A moment bootstrap for the Hubbard model on a two-dimensional net with four-rings, 10-rings and four sites per cell at n = 1

Spin-½ electrons move on an infinite two-dimensional lattice with sites A, B, C and D in each cell. Each cell's bonds, with the far end's cell offset in brackets, are of four types:
  α: A–B, B–C
  β: B–D
  γ: B–D(1,0), D–B(1,0)
  δ: A–C(1,1)
Coordination numbers are 2 for A and C, 5 for B, and 3 for D.

  H = −Σ_bonds t T_ij + Σ_sites (U/2) q_i²,

with T_ij = Σ_σ (c†_iσ c_jσ + h.c.) and q_i = n_i − 1. Here t = 1 and U = 4. There is n = 1 electron per site, and e is the ground-state energy per site. Which families of operators raise the lower bound on e most?

Bounds on e are rounded outwards (lower ones down, upper ones up). Gaps and percentages come from the rounded bounds.

For any operators O_a, the matrix ⟨O_a† O_b⟩ is positive semidefinite. The expectation values (moments) of a ground state averaged over the symmetries of H, particle–hole included, obey this. So the least energy of all symmetric moments that do, and that have the given density, is a lower bound, which a sum of squares certifies. Sites are named by position, so B10 is site B of cell (1,0). The equations of motion
  [c↑(A00), H] = 4(n↓(A00) − ½) c↑(A00) − [c↑(B00) + c↑(C11)],
  [c↑(B10), H] = −[c↑(D00) + c↑(A10) + c↑(C10) + c↑(D10) + c↑(D20)] + 4(n↓(B10) − ½) c↑(B10),
  [c↑(D10), H] = −[c↑(B00) + c↑(B10) + c↑(B20)] + 4(n↓(D10) − ½) c↑(D10)
suggest which O to try.

Positive density matrices on single bonds, kept throughout, give e ≥ −2.1623. At that optimum the amplitudes g = ⟨c†_i↑ c_j↑⟩ around site B have Σg² = 5 × 0.4744² ≈ 1.125, above Pauli's limit ⟨n↑⟩(1 − ⟨n↑⟩) = 0.500 × 0.500 ≈ 0.250. Operators are taken from windows: those of radius 0 to 3, counted in bonds, around the site A00 hold 1, 3, 8 and 17 sites. Taking as O every c_i and c†_i in the largest window gives −1.2705. That optimum has Σg² = 2 × 0.2187² + 3 × 0.2268² ≈ 0.250. The site is empty, spin up, spin down or doubly occupied with probabilities 0.027, 0.473, 0.473 and 0.027, for which Cauchy–Schwarz allows 0.473(√0.027 + √0.027)² ≈ 0.051, so no state has these moments. Adding b_iσ = (2n_i,−σ − 1)c_iσ gives −0.8712. With windows of radius 0, 1, 2 and 3 this bound is −2.1623, −1.8059, −0.9781 and −0.8712.

Upper bounds come from trial states. Uncorrelated sites, filled at random so as to minimize just the on-site terms, have energy 0. A Hartree–Fock state in a doubled cell (local spins up to 0.39, hardly any net spin) gives e ≤ −0.6370. Separate strips holding 8/9 of the bonds, in matrix-product states of bond dimension 120, give e ≤ −0.6358. A gap is the distance from a lower bound to −0.6370, relative to the energy 0.6370 gained over the uncorrelated sites.

Each round now tries every remaining family and keeps the best. One-site operators fill the window of radius 3, and the others that of radius 2, which has 7 bonds. Here a pair i, j is a bond; a triple i, j, k is any three connected sites; l is two bonds from i; S is the spin. Adjoints and all spin components are included. The 3-site ρ is the density matrix of the sites A00 B00 D00, B00 D00 B10 and A00 B00 C11. A ground state also has ⟨[H, O]⟩ = 0, which is tried for number-conserving O of low degree whose equation needs no new moments. Trials above a size limit were skipped. Each entry is the rise of the rounded lower bound, in percent of the distance 0.2342 from −0.8712 to the upper bound, and 0 stands for anything under 0.05.
family | new moments at first | round 1 | round 2 | round 3 | round 4 | round 5
{n_i, n_i², S_i, c†_i c_j} | 213 | 0 | 0 | 0.7 | 0 | 0
{c_i c_i, c_i c_j} | 66 | 0 | 0 | 0.4 | 0.2 | 0.1
q_i c_j | 119 | 3.6 | 0.4 | 3.2 | kept | kept
S_i c_j | 133 | 12.0 | kept | kept | kept | kept
c†_i c_j c_j | 115 | 0.4 | 0.4 | 1.6 | 1.8 | 2.0
S_i S_j | 33 | 0 | 0 | 0 | 0 | 0
q_i q_j | 19 | 0 | 0 | 0 | 0 | 0
c†_i c_j c_k | 635 | 1.3 | 3.1 | kept | kept | kept
q_i q_j c_k | 505 | 0 | 0 | not tried | not tried | not tried
c_i c_j c_k | 95 | 0 | 0 | 1.6 | 0 | 0
c_i c_l | 71 | 0 | 0 | 0 | 0 | 0
3-site ρ | 114 | 0.7 | 0.5 | 0.9 | 0.1 | 0.3
⟨[H, O]⟩ = 0 | 0 | 0.3 | 1.4 | 2.7 | 3.8 | kept
Once c†_i c_j c_k is in, the gain from q_i c_j grows from 0.4% to 3.2%. Once S_i c_j is in, the gain from c†_i c_j c_k grows from 1.3% to 3.1%. Most of what q_i c_j offered in round 1 is also supplied by S_i c_j. Most of what c_i c_j c_k offered in round 3 is also supplied by q_i c_j.

In the ladder each row adds to those above it. The last columns are some uncertified means at one optimum. Sums and limits use their unrounded values.
added | moments | largest matrix | seconds for this solve alone | lower bound | gap | T_ij on α | T_ij on β | T_ij on γ | S_i·S_j on β | S_i·S_j on γ | Σg² | its Cauchy–Schwarz limit
bonds only | 27 | 4 | <0.1 | −2.1623 | 239% | 1.897 | 1.897 | 1.897 | −0.494 | −0.494 | 1.125 | 0.225
c_i | 44 | 17 | <0.1 | −1.2705 | 99% | 0.875 | 0.907 | 0.907 | −0.709 | −0.709 | 0.250 | 0.051
b_i | 99 | 34 | <0.1 | −0.8712 | 37% | 0.807 | 0.674 | 0.817 | −0.331 | −0.380 | 0.193 | 0.204
S_i c_j | 232 | 48 | <0.1 | −0.8432 | 32% | 0.791 | 0.697 | 0.833 | −0.168 | −0.195 | 0.195 | 0.215
c†_i c_j c_k | 1029 | 120 | 1 | −0.8360 | 31% | 0.784 | 0.698 | 0.836 | −0.142 | −0.172 | 0.195 | 0.216
q_i c_j | 1240 | 134 | 2 | −0.8285 | 30% | 0.776 | 0.694 | 0.842 | −0.142 | −0.178 | 0.194 | 0.217
⟨[H, O]⟩ = 0 | 1240 | 134 | 2 | −0.8195 | 29% | 0.751 | 0.692 | 0.835 | −0.131 | −0.172 | 0.188 | 0.217
c†_i c_j c_j | 1477 | 148 | 3 | −0.8149 | 28% | 0.737 | 0.693 | 0.843 | −0.137 | −0.181 | 0.187 | 0.217
A spin with five neighbours has Σ_j S_i·S_j ≥ −1.75. In the row 'b_i', site B holds a spin with probability 0.714, which allows −1.250, yet the sum is −1.829. The later rows respect this to 0.01 at that site.

From the bound −0.8149 after round 5, leaving out c_i costs 0.0944; b_i costs 0.0678; S_i c_j costs 0.0195; c†_i c_j c_k costs 0.0176; q_i c_j costs 0.0103; ⟨[H, O]⟩ = 0 costs 0.0095; c†_i c_j c_j costs 0.0046.

The gap 0.1779 of the best bound splits among the terms of H by the difference of their uncertified means:
term | coefficient per site | mean in the bound | in the best trial state | part of the gap
q_i² on A and C | 1 | 0.2055 | 0.1941 | −0.0114
q_i² on B | 0.5 | 0.3182 | 0.3338 | 0.0078
q_i² on D | 0.5 | 0.2012 | 0.2068 | 0.0028
T_ij on α bonds | −0.5 | 0.7372 | 0.7514 | −0.0071
T_ij on β bonds | −0.25 | 0.6928 | 0.6182 | 0.0187
T_ij on γ bonds | −0.5 | 0.8425 | 0.6878 | 0.0774
T_ij on δ bonds | −0.25 | 1.2679 | 0.9095 | 0.0896
These approximate parts add up to 0.1778.

Result: −0.8149 ≤ e ≤ −0.6370, a gap of 28%.